Quantum Max Cut on a graph with 7 vertices and 9 edges

On 7 qubits, hᵢⱼ = (1 − SWAPᵢⱼ)/2 projects on a singlet. Bound the top eigenvalue λ of Σ hᵢⱼ over the 9 edges 1–2, 2–3, 2–4, 2–5, 2–7, 3–4, 4–5, 4–6, 6–7.

Bounds are rounded outwards (lower ones down, upper ones up). Percentages come from the printed bounds, and the share of λ that the matching achieves is rounded down.

Any state's score bounds λ from below. A maximum cut, {1,3,5,6,7} | {2,4}, misses 2–4, 6–7, and scores 7/2 as a product state. Singlets on the matching 2–5, 3–4, 6–7 leave 1/4 on the other edges, and score 3 + 6/4 = 4.5.

From above, a star of d edges has Σh ≤ (d+1)/2, so the positive parts of 2⟨h⟩ − 1 form a fractional matching. Its dual, yᵢ + yⱼ ≥ 1 with y = 1 on {2,4,6} (0 elsewhere), gives λ ≤ (9 + 3)/2 = 6.

Squares of Hermitian operators are nonnegative, and expand by h² = h and {hᵢⱼ, hᵢₖ} = (hᵢⱼ + hᵢₖ − hⱼₖ)/2.
  (7 − 3(h₁₂ + h₂₃ + h₂₅) − h₂₄ − 2h₂₇)² = 49 − 19.5(h₁₂ + h₂₃ + h₂₅) − 7.5h₂₄ − 14h₂₇ − 4.5(h₁₃ + h₁₅ + h₃₅) − 1.5(h₁₄ + h₃₄ + h₄₅) − 3(h₁₇ + h₃₇ + h₅₇) − h₄₇, weight 2
  (8 − 4h₁₂ − 3(h₂₃ + h₂₅) − h₂₄ − 2h₂₇)² = 64 − 30h₁₂ − 24(h₂₃ + h₂₅) − 9h₂₄ − 17h₂₇ − 6(h₁₃ + h₁₅) − 2h₁₄ − 4h₁₇ − 1.5(h₃₄ + h₄₅) − 4.5h₃₅ − 3(h₃₇ + h₅₇) − h₄₇, weight 8
  (6 − 2(h₂₄ + h₄₆) − 3(h₃₄ + h₄₅))² = 36 − 12(h₂₄ + h₄₆) − 16.5(h₃₄ + h₄₅) − 3(h₂₃ + h₂₅ + h₃₆ + h₅₆) − 2h₂₆ − 4.5h₃₅, weight 16
  (4 − 2h₄₆ − 3h₆₇)² = 16 − 9h₄₆ − 12h₆₇ − 3h₄₇, weight 9
  (6 − 3h₂₇ − 5h₆₇)² = 36 − 19.5h₂₇ − 27.5h₆₇ − 7.5h₂₆, weight 6
The weighted sum is ≥ 0, with constant 2×49 + 8×64 + 16×36 + 9×16 + 6×36 = 1546. Dropping non-edges, each coefficient of −h should reach 279:
  1–2: 2×19.5 + 8×30 = 279
  2–3, 2–5: 2×19.5 + 8×24 + 16×3 = 279
  2–4: 2×7.5 + 8×9 + 16×12 = 279
  2–7: 2×14 + 8×17 + 6×19.5 = 281
  3–4, 4–5: 2×1.5 + 8×1.5 + 16×16.5 = 279
  4–6: 16×12 + 9×9 = 273, short by 6
  6–7: 9×12 + 6×27.5 = 273, short by 6
Since h ≤ 1, λ ≤ (1546 + 12)/279 < 5.5843.

Diagonalization certifies 5.14149 ≤ λ ≤ 5.14150. Measured from the lower end, the stars are 17% off and these squares 8.6%. At level k of a hierarchy, a semidefinite program finds the best sum of squares of degree-k polynomials in Paulis or swaps:
  Pauli level 1 (16 moments): λ ≤ 7.0726, 38% off
  swap level 1 (81 moments): λ ≤ 5.1973, 1.1% off
  Pauli level 2 (81 moments): λ ≤ 5.1532, 0.23% off
  swap level 2 (141 moments, 0.9 s): λ ≤ 5.14150, <0.001% off

Uncertified ⟨h⟩ at swap level 1 (in brackets, the top eigenstate), for one edge of each symmetry class: 0.74 (0.76) on 1–2, 0.50 (0.52) on 2–3, 0.22 (0.16) on 2–4, 0.49 (0.40) on 2–7, 0.69 (0.72) on 3–4, 0.50 (0.40) on 4–6, 0.88 (0.93) on 6–7.

Total spin 7/2 scores 0. For each lower total spin S, the top eigenvalue, and its bound from swap level 1 with ⟨hS²⟩ = S(S+1)⟨h⟩ imposed:
  S = 5/2, irrep [6,1], dimension 7 − 1 = 6: 3.082; bound 3.083
  S = 3/2, irrep [5,2], dimension 21 − 7 = 14: 4.763; bound 4.776
  S = 1/2, irrep [4,3], dimension 35 − 21 = 14: 5.141; bound 5.163
Only S = 1/2 has a bound reaching λ.

By the printed squares alone, the matching achieves 4.5/5.5843 ≥ 80.5% of λ.